Shooting with a truncated series for a Coulomb-plus-linear potential in three dimensions

(a) A particle in three dimensions has H = −∇² + V with V = r/5 − 1/r (ħ²/2m = 1). E₀ is its lowest energy. Enclose E₀ with a few terms of a Taylor series.
(b) As in (a), with V = r − 1/r.

Bounds are rounded outwards (lower ones down, upper ones up). Gaps and percentages come from the rounded numbers as printed.

(a) The ground state has no node, so work among radial states. Here ∇²ψ = ψ″ + 2ψ′/r, with weight r².

Solve (H − E)Pφ = 0 by a series P = Σcₙrⁿ with c₀ = 1, and cut it off, leaving (H − E)Pφ = Rφ. If P > 0 and R ≥ 0, Barta's inequality gives E₀ ≥ E. If R ≤ 0 up to a first zero of P, then Pφ cut off there is a trial state, and E₀ ≤ E.

With E = 0 and φ = e^(−r), n(n + 1)cₙ = (2n − 1)cₙ₋₁ − cₙ₋₂ + (1/5)cₙ₋₃. So c₁ = 1/2 and c₂ = (3/2 − 1)/6 = 1/12. Stopping there,
  P = r²/12 + r/2 + 1 > 0
  R = r³/60 + r²/60 + 7r/60 ≥ 0
so E₀ ≥ 0.

With E = 1/4 and φ = e^(−r), n(n + 1)cₙ = (2n − 1)cₙ₋₁ − (5/4)cₙ₋₂ + (1/5)cₙ₋₃. So c₁ = 1/2, c₂ = (3/2 − 5/4)/6 = 1/24 and c₃ = (5/24 − 5/8 + 1/5)/12 = −13/720. Stopping there,
  P(9) = 1 + 9/2 + 27/8 − 1053/80 < 0
  −R = 13r⁴/3600 − 89r³/2880 + 113r²/1440 = (13/3600)r²(r − 445/104)² + 7403r²/599040 ≥ 0 up to r = 9
so E₀ ≤ 1/4 = 0.25.

So 0.000 ≤ E₀ ≤ 0.250, a gap of 45% of the kinetic energy (0.559). Numerically (uncertified) E₀ ≈ 0.1968. On the same scale the lower bound misses it by 35%, and the upper by 9.5%.

(b) With E = 1 and φ = e^(−3r/2), n(n + 1)cₙ = (3n − 1)cₙ₋₁ − (13/4)cₙ₋₂ + cₙ₋₃. So c₁ = 2/2 = 1 and c₂ = (5 − 13/4)/6 = 7/24. Stopping there,
  P = 7r²/24 + r + 1 > 0
  R = 7r³/24 + 5r²/96 + r/12 ≥ 0
so E₀ ≥ 1.

With E = 5/4 and φ = e^(−r), n(n + 1)cₙ = (2n − 1)cₙ₋₁ − (9/4)cₙ₋₂ + cₙ₋₃. So c₁ = 1/2, c₂ = (3/2 − 9/4)/6 = −1/8, c₃ = (−5/8 − 9/8 + 1)/12 = −1/16 and c₄ = (−7/16 + 9/32 + 1/2)/20 = 11/640. Stopping there,
  P = 11r⁴/640 − r³/16 − r²/8 + r/2 + 1 = (r − 4)²(11r²/640 + r/16 + 1/16) + r³/80 + 3r²/80 > 0
  R = 11r⁵/640 − 259r⁴/2560 + 109r³/640 = (11/640)r³(r − 3)² + r⁴/512 + r³/64 ≥ 0
so E₀ ≥ 5/4 = 1.25.

With E = 5/3 and φ = e^(−3r/2), n(n + 1)cₙ = (3n − 1)cₙ₋₁ − (47/12)cₙ₋₂ + cₙ₋₃. So c₁ = 2/2 = 1, c₂ = (5 − 47/12)/6 = 13/72 and c₃ = (13/9 − 47/12 + 1)/12 = −53/432. Stopping there,
  P(5) = 1 + 5 + 325/72 − 6625/432 < 0
  −R = 53r⁴/432 − 3427r³/5184 + 913r²/864 = (53/432)r²(r − 5/2)² + r²(167/576 − 247r/5184) ≥ 0 up to r = 5
so E₀ ≤ 5/3 < 1.67.

So 1.25 ≤ E₀ ≤ 1.67, a gap of 36% of the kinetic energy (1.17). Numerically (uncertified) E₀ ≈ 1.398. On the same scale the lower bounds 1.00 and 1.25 miss it by 34% and 13%, and the upper by 23%.